Young-diagram inequalities for an SU(3) strip with five sites and three triangles per cell

For each n ∈ ℤ, the sites aₙ, bₙ, cₙ, dₙ and fₙ have three states (colours), P swaps two sites, and

H = Σₙ [P(aₙ, bₙ) + P(aₙ, cₙ) + P(bₙ, dₙ) + P(cₙ, dₙ) + P(bₙ, cₙ) + P(dₙ, fₙ) + P(fₙ, aₙ₊₁) + P(dₙ, aₙ₊₁)].

Bound the ground-state energy per cell, e, in exact rationals.

Bounds and percentage ranges are rounded outwards (lower ends down, upper ends up), but values after ≈ are rounded to the nearest. The gap and percentages come from the printed bounds.

Averaged over n, let x = ⟨P(aₙ, bₙ) + P(aₙ, cₙ) + P(bₙ, dₙ) + P(cₙ, dₙ)⟩/4, y = ⟨P(bₙ, cₙ)⟩, z = ⟨P(dₙ, fₙ) + P(fₙ, aₙ₊₁)⟩/2 and u = ⟨P(dₙ, aₙ₊₁)⟩, so that e = 4x + y + 2z + u. A block here is two groups of sites, with one coupling inside each and one between them. The sum P(A) of all swaps in a group equals Σ(column − row) over the boxes of its Young diagram, which has at most three rows and is written by row lengths. The swaps across are P(A; B) = P(A ∪ B) − P(A) − P(B), and α⊗β → γ gives the diagrams of A, B and A ∪ B. A block's lowest level, averaged over its images under the lattice's symmetries, is a linear inequality on the means, and a linear program combines these.

Single bonds give x ≥ −1, y ≥ −1, z ≥ −1 and u ≥ −1, so e ≥ −4 − 1 − 2 − 1 = −8. Such blocks of three gain nothing in x, y, z and u alone.

Blocks of up to four sites:
- P(a₁, d₁; b₁, c₁) is least for [11]⊗[2] → [211], at −2 + 1 − 1 = −2, tied with [2]⊗[11] → [211] and [2]⊗[2] → [22], so x ≥ −1/2 (the last optimum had −1).
- P(c₁, f₁, a₂; d₁) is least for [21]⊗[1] → [211], at −2 − 0 = −2, so x + z + u ≥ −2 (was −3).
- 2P(d₁, a₂; f₁) − P(d₁, a₂) is least for [11]⊗[1] → [111], at 2(−3 + 1) − (−1) = −3, tied with [2]⊗[1] → [21], so 4z − u ≥ −3.
Then e = (14/5)x + (6/5)(x + z + u) + y + (1/5)(4z − u) ≥ −7/5 − 12/5 − 1 − 3/5 = −27/5 = −5.4. An optimal point is x = −1/2, y = −1, z = −9/10, u = −3/5.

Blocks of five sites:
- P(b₁, c₁, f₁, a₂; d₁) is least for [22]⊗[1] → [221], at −2 − 0 = −2, tied with [31]⊗[1] → [311], so 2x + z + u ≥ −2 (was −5/2).
Then e = (8/5)x + (6/5)(2x + z + u) + y + (1/5)(4z − u) ≥ −4/5 − 12/5 − 1 − 3/5 = −24/5 = −4.8. An optimal point is x = −1/2, y = −1, z = −4/5, u = −1/5. Such blocks of six gain nothing in x, y, z and u alone.

Bring in the uncoupled p = ⟨P(bₙ, fₙ) + P(cₙ, fₙ) + P(fₙ, bₙ₊₁) + P(fₙ, cₙ₊₁)⟩/4 and q = ⟨P(aₙ, dₙ)⟩, which must cancel in the end:
- 3P(b₁, c₁, d₁; a₁, f₁) + 5P(b₁, c₁, d₁) is least for [111]⊗[11] → [221], at 3(−2 + 3 + 1) + 5×(−3) = −9, tied with [111]⊗[2] → [311] and [21]⊗[2] → [221], so 16x + 5y + 3z + 6p + 3q ≥ −9.
- 2P(c₁, f₁; d₁) − P(c₁, f₁) is least for [11]⊗[1] → [111], at 2(−3 + 1) − (−1) = −3, tied with [2]⊗[1] → [21], so 2x + 2z − p ≥ −3.
- −2P(b₁, c₁; f₁) + P(b₁, c₁) is least for [11]⊗[1] → [21], at −2(0 + 1) + (−1) = −3, tied with [2]⊗[1] → [3], so y − 4p ≥ −3.
- P(a₁, d₁) is ±1, so q ≤ 1.
Then e = (1/13)(16x + 5y + 3z + 6p + 3q) + (2x + z + u) + (5/13)(2x + 2z − p) + (31/52)y + (1/52)(y − 4p) − (3/13)q ≥ −9/13 − 2 − 15/13 − 31/52 − 3/52 − 3/13 = −123/26 ≈ −4.7308. An optimal point is x = −25/52, y = −1, z = −10/13, u = −7/26, p = 1/2, q = 1.

All two-group blocks of up to six among seven consecutive sites (ordered a₁, b₁, c₁, d₁, f₁, a₂, …), with 14 unknowns, stay at −123/26. The uncoupled p and q were picked with hindsight, by trying subsets of the means in this program's certificate.

From above, take products of antisymmetrized blocks. A swap is −1 inside one, and between blocks its mean is the chance of equal colours. Periods of 1 and 2 cells were searched.
- Single sites, repeated every two cells: give colour 1 to a₁, d₁, b₂, colour 2 to b₁, f₁, c₂, f₂ and colour 3 to c₁, a₂, d₂. Then x = 0, y = 0, z = 0 and u = 0, so e ≤ 0.
- Pairs, repeated every two cells: antisymmetrize b₁c₁ in colours {1, 2}, f₁a₂ in colours {1, 2}, b₂c₂ in colours {1, 3} and d₂f₂ in colours {1, 2}; give colour 3 to a₁, d₁. Then x = (4×0 + 4×1/4)/8 = 1/8, y = −1, z = (2×0 − 2×1)/4 = −1/2 and u = 0, so e ≤ −3/2 = −1.5.
- Up to three sites, repeated every two cells: antisymmetrize b₁c₁d₁ in a singlet, a₂b₂c₂ in a singlet and d₂f₂a₃ in a singlet; give colour 1 to f₁. Then x = (4×1/3 − 4×1)/8 = −1/3, y = −1, z = (2×1/3 − 2×1)/4 = −1/3 and u = (1/3 − 1)/2 = −1/3, so e ≤ −10/3 ≈ −3.3333.

Numerically, weighted clusters of 9 sites certify e ≥ −4.202 (0.3 s for the best cluster tried), and a matrix-product state of bond dimension 32 certifies e ≤ −4.084 (2 s). The gap between the rational bounds −123/26 and −10/3 is 1.40, about 21% of the best upper bound's depth below the infinite-temperature energy of 8/3. By the numerical bounds, the rational lower bound's own error is 37 to 47% of that gap.

The matrix-product state has x = −0.3486, y = −0.9994, z = −0.6520, u = −0.3868, p = 0.4693 and q = 0.7118 (uncertified). Its excess over −123/26 is the sum of each inequality's slack times its multiplier:

inequality | slack | multiplier | product
16x + 5y + 3z + 6p + 3q ≥ −9 | 1.4206 | 1/13 | 0.1093
2x + z + u ≥ −2 | 0.2640 | 1 | 0.2640
2x + 2z − p ≥ −3 | 0.5295 | 5/13 | 0.2037
y ≥ −1 | 0.0006 | 31/52 | 0.0004
y − 4p ≥ −3 | 0.1234 | 1/52 | 0.0024
q ≤ 1 | 0.2882 | 3/13 | 0.0665

These products, from the rounded means, add up to 0.6463.

With coupling J on the u bonds, e = 4x + y + 2z + Ju. Leaving out the uncoupled pairs, the inequalities above give:

J | optimal x, y, z, u | e ≥
0 to 2 | −1/2, −1, −4/5, −1/5 | −23/5 − (1/5)J
2 to 4 | 0, −1, −1, −1 | −3 − J